Blume–Emery–Griffiths model on the hexagonal diamond lattice, with J₁, J₁′, J₂, K₁ and D

The infinite hexagonal diamond lattice has sites (1,0,−1), (0,0,0), (0,0,3), (1,0,4), repeated with periods (1,1,0), (−1,2,0) and (0,0,8), with metric R² = 8x² + 8xy + 8y² + z². Each site has a spin S = 0 or ±1, and H = Σ J SᵢSⱼ + Σ K Sᵢ²Sⱼ² + Σ D Sᵢ², counting each pair once, with couplings labelled by symmetry class.

class | R² | example | pairs per site
1 | 9 | (1,0,−1) to (0,0,0), Δz = ±1 | 3/2
1′ | 9 | (0,0,0) to (0,0,3), Δz = ±3 | 1/2
2 | 24 | (0,0,0) to (1,1,0), Δz = 0 | 3

Bound the ground-state energy per site, E₀, for (J₁, J₁′, J₂, K₁, D) = (20, −7, 6, 3, 12), (5, 5, 2, 1, 6) and (−12, 12, 8, 7, 10).

With spatial averages Q = ⟨S²⟩, C = ⟨SᵢSⱼ⟩ and X = ⟨Sᵢ²Sⱼ²⟩, the energy per site is E = (3/2)J₁C₁ + (1/2)J₁′C₁′ + 3J₂C₂ + (3/2)K₁X₁ + DQ. An inequality that holds in every state of a small cluster can be averaged over all the cluster's symmetry images. That makes it a linear constraint on these moments in any configuration, periodic or not. Below, a, b, c, … are the values on a cluster's sites, in order, and brackets give the classes of their pairs. Each step adds a constraint that the last optimum violates, and minimizes E again. The steps were picked from a wider search, with the final certificate known.

For (20, −7, 6, 3, 12), E = 12Q + 30C₁ − (7/2)C₁′ + 18C₂ + (9/2)X₁. Term by term, E ≥ −103/2 at the moments (Q, C₁, C₁′, C₂, X₁) = (0, −1, 1, −1, 0).
On the pair a (0,0,0), b (0,0,3) [in class 1′], the integer N = a−b has ⟨N⟩ = 0 and ⟨N²⟩ = 2Q − 2C₁′, so N(N−1) ≥ 0 gives L₁ = Q − C₁′ ≥ 0. It was −1 at the last optimum; now linear programming gives E ≥ −48 at (0, −1, 0, −1, 0).
On (1,0,−1), (0,0,0) [in class 1], ab + a²b² ≥ 0 in all 3² states, so L₂ = C₁ + X₁ ≥ 0. It was −1; now E ≥ −87/2 at (0, −1, 0, −1, 1).
On the sites of L₂, a² + b² − 2a²b² ≥ 0 in all 3² states, so L₃ = Q − X₁ ≥ 0. It was −1; now E ≥ −35 at (1, −1, 1, −1, 1).
On the tetrahedron a (1,0,−1), b (2,−1,0), c (0,0,0), d (1,1,0) [ab, ac, ad in class 1; bc, bd, cd in 2], 3ab + 3ac + 3ad + 2bc + 2bd + 2cd + a²b² + a²c² + a²d² ≥ −2 in all 3⁴ states, so L₄ = 2 + 9C₁ + 6C₂ + 3X₁ ≥ 0. It was −10; now E ≥ −6 at (0, 0, 0, −1/3, 0).
On the tetrahedron a (1,0,−1), b (2,−1,0), c (0,0,0), d (1,1,0), add these lines, whose means follow the arrows:
  2a² + b² + c² + d² → 5Q
  3(ab + ac + ad) → 9C₁
  2(bc + bd + cd) → 6C₂
Over 3⁴ states the least sum is 0, so L₅ = 5Q + 9C₁ + 6C₂ ≥ 0. It was −2; now E ≥ −5 at (1, −1, 1, 2/3, 1).
On the sites of L₄, 2a² + 2ab + 2ac + 2ad + bc + bd + cd ≥ −1 in all 3⁴ states, so L₆ = 1 + 2Q + 6C₁ + 3C₂ ≥ 0. It was −1; now E ≥ −11/3 at (2/3, −4/9, 2/3, 1/9, 4/9).
The certificate is E + 11/3 = (7/2)L₁ + L₂ + (7/6)L₄ + (7/6)L₅ + (4/3)L₆, in which no term is negative. From above, a search of periodic cells suggests S = −1 where 4x + 4y + 3z ≡ 0, 4, 9, 13 mod 24; S = +1 for 1, 12, 16, 21; otherwise S = 0 (24-site cell). Per cell SᵢSⱼ sums to −16 over 36, 8 over 12 and 8 over 72 pairs, which matches the optimum, so E₀ = −11/3.
Relative to the ordering energy (a uniformly random configuration’s energy minus this one’s), 10 + 11/3 = 41/3, the gap went 350%, 324%, 291%, 229%, 17%, 9.8%, 0, and dropping one constraint reopens it to 8.5% (L₁), 3.9% (L₂), 21% (L₄), 17% (L₅) or 9.8% (L₆). For general couplings the multipliers are −J₁′/2 on L₁, (J₁ + J₁′ − 8J₂ + 5K₁ + 2D)/4 on L₂, (8J₂ + K₁ − J₁ − J₁′ − 2D)/12 on L₄, (J₁′ + 4J₂ + 2K₁ + 2D − 2J₁)/6 on L₅ and (5J₁ − J₁′ − 10J₂ − 5K₁ − 2D)/6 on L₆. Varying J₂ alone, the proof holds for 17/4 ≤ J₂ ≤ 13/2. Below 17/4 the structure is beaten by S = −1 where x − y ≡ 1 mod 3; otherwise S = +1 (4-site cell), with moments (1, −1, 1, 1, 1). Above 13/2 it is beaten by S = −1 where x + y ≡ 0 mod 2; otherwise S = +1 (8-site cell), with moments (1, −1/3, 1, −1/3, 1).

For (5, 5, 2, 1, 6), E = 6Q + (15/2)C₁ + (5/2)C₁′ + 6C₂ + (3/2)X₁. With L₁ to L₆, E ≥ −7/2 at (0, 2/3, −1, −1, 0).
On the sites of L₁, a² + b² + 2ab ≥ 0 in all 3² states, so L₇ = Q + C₁′ ≥ 0. It was −1; now E ≥ −19/15 at (2/5, 4/9, −2/5, −1, 0).
On the sites of L₄, b² + c² + d² + ab + ac + ad + 2bc + 2bd + 2cd ≥ 0 in all 3⁴ states, so L₈ = Q + C₁ + 2C₂ ≥ 0. It was −52/45; now E ≥ −1/4 at (1/2, −1/6, −1/2, −1/6, 1/6).
The certificate is E + 1/4 = (9/8)L₂ + (1/8)L₄ + (7/16)L₅ + (5/2)L₇ + (21/16)L₈. Take S = −1 at (0,2,−1), (0,0,0), (0,3,3), (2,1,4); S = +1 at (2,1,−1), (0,3,0), (0,0,3), (0,2,4); otherwise S = 0, with periods (0,0,8), (2,2,0), (−2,4,0) (16-site cell). Per cell SᵢSⱼ sums to −4 over 24, −4 over 8 and −8 over 48 pairs, which matches the optimum, so E₀ = −1/4.
Relative to the ordering energy, 14/3 + 1/4 = 59/12, the gap went 66%, 21%, 0, and dropping one constraint reopens it to 3.1% (L₂), 5.1% (L₄), 7.6% (L₅), 46% (L₇) or 21% (L₈). As C₁′ = −1/2 − (3/4)L₂ + (1/4)L₄ − (1/8)L₅ + L₇ − (3/8)L₈, any configuration within ε of E₀ has −1/2 − (2/3)ε ≤ C₁′ ≤ −1/2 + 2ε.

For (−12, 12, 8, 7, 10), E = 10Q − 18C₁ + 6C₁′ + 24C₂ + (21/2)X₁. With L₁ to L₈, E ≥ −38 at (1, 1, −1, −1, 0).
On the sites of L₂, −ab + a²b² ≥ 0 in all 3² states, so L₉ = −C₁ + X₁ ≥ 0. It was −1; now E ≥ −55/2 at (1, 1, −1, −1, 1).
On the sites of L₄, b² + c² + d² − ab − ac − ad + 2bc + 2bd + 2cd ≥ 0 in all 3⁴ states, so L₁₀ = Q − C₁ + 2C₂ ≥ 0. It was −2; now E ≥ −77/10 at (1, 1/15, −1, −7/15, 1/15).
On the sites of L₅, add:
  −2a² → −2Q
  −(ab + ac + ad) → −3C₁
  2(bc + bd + cd) → 6C₂
  a²b² + a²c² + a²d² → 3X₁
Over 3⁴ states the least sum is −2, so L₁₁ = 2 − 2Q − 3C₁ + 6C₂ + 3X₁ ≥ 0. It was −14/5; now E ≥ −7/2 at (1, 1, −1, 0, 1).
On the sites of L₄, −3ab − 3ac − 3ad + 2bc + 2bd + 2cd + a²b² + a²c² + a²d² ≥ −2 in all 3⁴ states, so L₁₂ = 2 − 9C₁ + 6C₂ + 3X₁ ≥ 0. It was −4; now E ≥ −13/4 at (1/2, 1/6, −1/2, −1/6, 1/6).
The certificate is E + 13/4 = 6L₇ + (45/8)L₉ + (57/8)L₁₀ + (25/16)L₁₁ + (1/16)L₁₂. Take S = −1 at (2,1,−1), (0,0,0), (0,3,3), (0,2,4); S = +1 at (0,2,−1), (0,3,0), (0,0,3), (2,1,4); otherwise S = 0, with periods (0,0,8), (2,2,0), (−2,4,0) (16-site cell). Per cell SᵢSⱼ sums to 4 over 24, −4 over 8 and −8 over 48 pairs, which matches the optimum, so E₀ = −13/4.
Relative to the ordering energy, 34/3 + 13/4 = 175/12, the gap went 238%, 166%, 31%, 1.7%, 0, and dropping one constraint reopens it to 24% (L₇), 5.1% (L₉), 11% (L₁₀), 14% (L₁₁) or 1.7% (L₁₂). The simpler choice of S = −1 where 8x + 3z ≡ 4, 21 mod 24; S = +1 for 12, 13; otherwise S = 0 (12-site cell) has moments (1/3, 0, −1/3, −1/6, 0), so the certificate's nonzero terms are L₁₁ = 1/3 and L₁₂ = 1, and it lies (25/16)·(1/3) + (1/16)·1 = 7/12 above the lower bound.

The searches whose results were kept took 0.08 s, with candidate clusters and inequalities already listed.